The Hartree–Fock weight in cis-diphosphene, from energy moments

cis-Diphosphene, HPPH, is a chain H–P–P–H with dihedral angle τ (0° is cis), with its middle bond along z, lying in the yz plane when planar. It has P–H = 1.43 Å, P–P = 2.05 Å, ∠HPP = 100° and τ = 0°. Ĥ is the Coulomb Hamiltonian of 10 electrons (22 more are frozen) in 9 orbitals: 5b₂² 6a₁² 6b₂² 7a₁² 2b₁² of Hartree–Fock (RHF) in cc-pVDZ, and the 4 virtual combinations closest to the STO-3G space. Its rounded integrals define a finite-basis problem, not the continuum one. Energies are in mEh, with totals counted from E(RHF) = −682.607 Eh. The Fock levels are 5b₂ −715 (70% on P), 6a₁ −546 (60% on P), 6b₂ −400 (72% on P), 7a₁ −394 (100% on P), 2b₁ −350 (100% on P), 2a₂ 104 (100% on P), 8a₁ 365 (52% on P), 7b₂ 373 (99% on P) and 8b₂ 484 (59% on P). Percentages are uncertified weights of orbitals on sets of like atoms and, below, of vectors in excitations i → a of the RHF determinant (only the largest are listed).

ψ is the lowest of 1402 ¹A₁ states (in C₂v), with energy E₀. Bound w = |⟨Φ|ψ⟩|², for the RHF determinant Φ, from its Lanczos coefficients a_k (diagonal) and b_k, which encode its energy moments, and a sharp floor under the second level. Bounds are rounded outwards. Widths are taken from the printed bounds; other table entries, intermediate steps and diagnostics use unrounded values.

As exceptions, (V/D)², the share of the variance and the share of the slack come from the printed numbers.

The second ¹A₁ level (63% 7a₁² → 2a₂²), rounded down, is β = 352. A verified Cholesky factorization of Ĥ − β plus a rank-one term proves that only ψ lies below it (this step needs the whole matrix, and is not timed below). So w is Φ's whole weight below 352. These are the heaviest excitations in ψ, each with the norm V and mean energy D of its part of ĤΦ, and the first-order weight (V/D)² (all uncertified):
excitation | coupling V | energy D | (V/D)² | weight in ψ
2b₁² → 2a₂² | 101 | 445 | 0.052 | 0.029
7a₁ 2b₁ → 2a₂ 7b₂ | 108 | 838 | 0.017 | 0.0089
6a₁ 6b₂ → 8a₁ 8b₂ | 94 | 1480 | 0.0040 | 0.0063
6a₁ 2b₁ → 2a₂ 7b₂ | 72 | 956 | 0.0057 | 0.0030
6a₁² → 8a₁² | 66 | 1293 | 0.0026 | 0.0026

Their V² make up 51% of the variance, b₁² = 280.38². With a₁ = 0, Cantelli's inequality gives w ≥ 352²/(352² + 280.38²) ≈ 0.611. Next, a₂ = 1170.62, so the Ritz values are 585.31 ∓ √(585.31² + 280.38²) = −63.69 and 1234.31. As E₀ is below the first, averaging (Ĥ − 1234.31)² in Φ gives w ≤ (280.38² + 1234.31²)/1298.00² ≈ 0.951 (Gauss). For the other side, the pivots of the Lanczos matrix minus β start from d₁ = −352, with d₂ = 1170.62 − 352 + 280.38²/352 = 1042.0. Closing the chain with a* = β + b₂²/d₂ = 352 + 495.29²/1042.0 = 587.4 makes β an eigenvalue, with the levels −87.8, 352 and 1493.9 (Gauss–Radau) and the lowest eigenvector (1, −0.3132, 0.2297). No spectrum with these moments has less weight below β (Chebyshev–Markov–Stieltjes), so w ≥ 1/(1 + 0.3132² + 0.2297²) ≈ 0.868.

Repeating this for 9 steps (15 ms to find a_k and b_k), the lowest levels also enclose E₀ (Lehmann, Ritz). The last column uses the uncertified w = 0.92443:
k | a_k | b_k | d_k | a* | E₀ ≥ | E₀ ≤ | w ≥ | w ≤ | width/(1 − w)
1 | 0 | 280 | −352 | 129 | −223.4 | 0 | 0.611 | 1 | 5.1
2 | 1171 | 495 | 1042 | 587 | −87.9 | −63.6 | 0.868 | 0.951 | 1.1
3 | 1829 | 872 | 1241 | 965 | −75.8 | −70.6 | 0.913 | 0.937 | 0.32
4 | 2068 | 1115 | 1104 | 1478 | −74.1 | −72.4 | 0.9211 | 0.9304 | 0.12
5 | 2534 | 1202 | 1056 | 1719 | −73.72 | −73.19 | 0.9233 | 0.9270 | 0.049
6 | 2850 | 1329 | 1131 | 1914 | −73.62 | −73.44 | 0.9240 | 0.9255 | 0.020
7 | 2981 | 1195 | 1067 | 1691 | −73.586 | −73.533 | 0.92425 | 0.92475 | 0.0066
8 | 2811 | 1103 | 1120 | 1438 | −73.574 | −73.559 | 0.92435 | 0.92452 | 0.0022
9 | 2750 | 1197 | 1312 | 1444 | −73.5699 | −73.5654 | 0.924401 | 0.924454 | 0.00070

At k = 3, 48% of the slack is in the lower bound, whose spectrum puts 0.042 at 352. The true second level has 0.0012, and the heaviest excited levels have 0.010 at 368 (67% 2b₁² → 2a₂²), 0.0035 at 910 (17% 6b₂² → 7b₂ 8b₂) and 0.0033 at 990 (6.4% 6b₂ 7a₁ 2b₁ → 2a₂ 8a₁²), uncertified. Lowering β to 139 or 12 would leave w ≥ 0.864 or 0.644. Knowing E₀ = −73.57 would give Eckart's w ≥ 352/425.57 ≈ 0.827, and Gordon's w ≤ 1/(1 + (73.57/280.38)²) ≈ 0.936, and then [0.915, 0.929] at k = 2, [0.9228, 0.9256] at k = 3 and [0.92400, 0.92477] at k = 4.

Varying P–P, with new orbitals each time:
P–P | b₁ | a₂ | b₂ | β | w ≥ (Cantelli) | w at k = 2 | w later | heaviest excitation
1.80 Å | 270 | 1258 | 492 | 375 | 0.657 | [0.894, 0.960] | [0.9408, 0.9432] at k = 5 | 1.8% 2b₁² → 2a₂²
2.05 Å | 280 | 1171 | 495 | 352 | 0.611 | [0.868, 0.951] | [0.9233, 0.9270] at k = 5 | 2.9% 2b₁² → 2a₂²
2.40 Å | 298 | 1060 | 517 | 218 | 0.349 | [0.751, 0.936] | [0.8861, 0.8886] at k = 7 | 4.9% 2b₁² → 2a₂²
2.80 Å | 317 | 971 | 545 | 96 | 0.084 | [0.508, 0.919] | [0.8251, 0.8300] at k = 8 | 7.9% 2b₁² → 2a₂²
3.30 Å | 338 | 912 | 572 | −5 | none | [0.187, 0.902] | [0.7301, 0.7328] at k = 11 | 12% 2b₁² → 2a₂²

So w falls at each step from 1.80 Å to 3.30 Å.